XY triangular-lattice fragment of six spins with a staggered mode

With Pauli matrices X, Y, Z, and no cut-off on the quanta, whose energy is the unit,
H = h + a†a + gV(a + a†), g = 0.4,
h = 0.25(X₁X₂ + Y₁Y₂ + X₁X₃ + Y₁Y₃ + X₂X₃ + Y₂Y₃ + X₃X₄ + Y₃Y₄ + X₄X₅ + Y₄Y₅ + X₄X₆ + Y₄Y₆ + X₅X₆ + Y₅Y₆),
V = Z₁ − Z₂ − Z₃ + Z₄ − Z₅ − Z₆.
Enclose the lowest energy E.

Bounds, which may include a small safety margin, are rounded outwards (lower ones down, upper ones up). Gaps come from the printed numbers.

h has the lowest level −1.500. With |A|² = A†A, dropping |a + gV|² leaves h − 0.16V² ≥ −5.985, where
V² = 6 − 2(Z₁Z₂ + Z₁Z₃ − Z₁Z₄ + Z₁Z₅ + Z₁Z₆ − Z₂Z₃ + Z₂Z₄ − Z₂Z₅ − Z₂Z₆ + Z₃Z₄ − Z₃Z₅ − Z₃Z₆ + Z₄Z₅ + Z₄Z₆ − Z₅Z₆).
The bound ignores the commutators
C = [h, V] = i(X₁Y₂ − Y₁X₂ + X₁Y₃ − Y₁X₃ − X₃Y₄ + Y₃X₄ + X₄Y₅ − Y₄X₅ + X₄Y₆ − Y₄X₆),
D = [V, C] = −4(X₁X₂ + Y₁Y₂ + X₁X₃ + Y₁Y₃ + X₃X₄ + Y₃Y₄ + X₄X₅ + Y₄Y₅ + X₄X₆ + Y₄Y₆),
C†C = 10 − 2(Z₁Z₂ + Z₁Z₃ − X₁X₄ − Y₁Y₄ − X₂X₃ − Y₂Y₃ + Z₃Z₄ − X₃X₅ − Y₃Y₅ − X₃X₆ − Y₃Y₆ + Z₄Z₅ + Z₄Z₆ − X₅X₆ − Y₅Y₆) − 2(X₁Y₂X₃Y₄ − X₁Y₂Y₃X₄ − Y₁X₂X₃Y₄ + Y₁X₂Y₃X₄ − X₁Y₂X₄Y₅ + X₁Y₂Y₄X₅ + Y₁X₂X₄Y₅ − Y₁X₂Y₄X₅ − X₁Y₂X₄Y₆ + X₁Y₂Y₄X₆ + Y₁X₂X₄Y₆ − Y₁X₂Y₄X₆ − X₁Y₃X₄Y₅ + X₁Y₃Y₄X₅ + Y₁X₃X₄Y₅ − Y₁X₃Y₄X₅ − X₁Y₃X₄Y₆ + X₁Y₃Y₄X₆ + Y₁X₃X₄Y₆ − Y₁X₃Y₄X₆).

Eigenstates have ⟨[H, Va]⟩ = ⟨(C − V)a − gV²⟩ = 0. Adding cg times this and its adjoint turns the square into |a + g(1 − c)V − gcC|², and leaves h − g²[(1 + c²)V² − c(1 − c)D + c²C†C]. Its lowest level, a lower bound on E for any c, is at least −5.967 at c = 0.02, −5.961 at 0.03, −5.956 at 0.05, −5.982 at 0.1 and −6.062 at 0.15 (near the best of eleven values tried, 30 ms in all). For c = 0.05 the operator is
h − 0.1604V² + 0.0076D − 0.0004C†C = −0.9664 + 0.2196(X₁X₂ + Y₁Y₂ + X₁X₃ + Y₁Y₃ + X₃X₄ + Y₃Y₄ + X₄X₅ + Y₄Y₅ + X₄X₆ + Y₄Y₆) + 0.3216(Z₁Z₂ + Z₁Z₃ + Z₃Z₄ + Z₄Z₅ + Z₄Z₆) − 0.0008(X₁X₄ + Y₁Y₄ + X₃X₅ + Y₃Y₅ + X₃X₆ + Y₃Y₆) − 0.3208(Z₁Z₄ − Z₁Z₅ − Z₁Z₆ + Z₂Z₃ − Z₂Z₄ + Z₂Z₅ + Z₂Z₆ + Z₃Z₅ + Z₃Z₆ + Z₅Z₆) + 0.2492(X₂X₃ + Y₂Y₃ + X₅X₆ + Y₅Y₆) + 0.0008(X₁Y₂X₃Y₄ − X₁Y₂Y₃X₄ − Y₁X₂X₃Y₄ + Y₁X₂Y₃X₄ − X₁Y₂X₄Y₅ + X₁Y₂Y₄X₅ + Y₁X₂X₄Y₅ − Y₁X₂Y₄X₅ − X₁Y₂X₄Y₆ + X₁Y₂Y₄X₆ + Y₁X₂X₄Y₆ − Y₁X₂Y₄X₆ − X₁Y₃X₄Y₅ + X₁Y₃Y₄X₅ + Y₁X₃X₄Y₅ − Y₁X₃Y₄X₅ − X₁Y₃X₄Y₆ + X₁Y₃Y₄X₆ + Y₁X₃X₄Y₆ − Y₁X₃Y₄X₆).

The adiabatic bound works with the coordinate q = (a + a†)/2 instead. The zero-point energy of an oscillator of frequency κ gives a†a ≥ (1 − κ²)q² − (1 − κ)/2, and what is left can be minimized at each q. The lowest level of h + 0.8qV is concave in q, so it lies above its chords, and its slope is at most 4.8 in size. At q = 0, ±0.4, …, ±2.8 it is at least −1.501, −2.542, −4.235, −6.045, −7.902, −9.782, −11.674, −13.573. With κ = 0.05 the worst piece is −0.322 − 4.73q + 0.9975q² − 0.475, at q ≈ 2.371, so E ≥ −6.405. A finer and wider grid gives −6.404 at κ = 0.05, and a coherent state at q = 2.4 gives E ≤ −5.913.

Ritz gives −2.513 with 1 quantum, −3.494 with 2, −4.704 with 4, −5.682 with 8 and −5.91927 with 16. From below, E ≥ x if every 64×64 pivot Fₙ = h + n − x − (n + 1)g²VFₙ₊₁⁻¹V is positive, where a completed square shows Fₙ ≥ n/2 for large n. With that and Ritz at 43 quanta, E is in [−5.9199133, −5.9199132] (0.2 s). Relative to the shift from h's level (≈ 4.42) the gaps are 1.5% (square), 0.82% (commutator) and 11% (adiabatic).

uncertified means | h | V² | D | C†C
lowest level at c = 0 | −0.43 | 34.73 | 7.10 | 19.49
at c = 0.05 | −0.38 | 35.01 | 6.25 | 19.64
Ritz state, with ⟨a†a⟩ ≈ 5.6 | −0.31 | 35.32 | 5.08 | 19.99

As g varies, with the lower bounds on the left:
g | square | commutator (c) | adiabatic (κ) | E | coherent state
0.1 | −1.585 | −1.566 (0.25) | −1.651 (0.7) | [−1.546, −1.545] | −1.499
0.2 | −2.091 | −2.044 (0.15) | −2.393 (0.2) | [−1.985, −1.984] | −1.946
0.3 | −3.610 | −3.571 (0.1) | −3.982 (0.1) | [−3.517, −3.516] | −3.500
0.4 | −5.985 | −5.956 (0.05) | −6.404 (0.05) | [−5.920, −5.919] | −5.913
0.6 | −13.065 | −13.051 (0.02) | −13.531 (0) | [−13.032, −13.031] | −13.022
0.8 | −23.100 | −23.092 (0.01) | −23.581 (0) | [−23.081, −23.080] | −23.078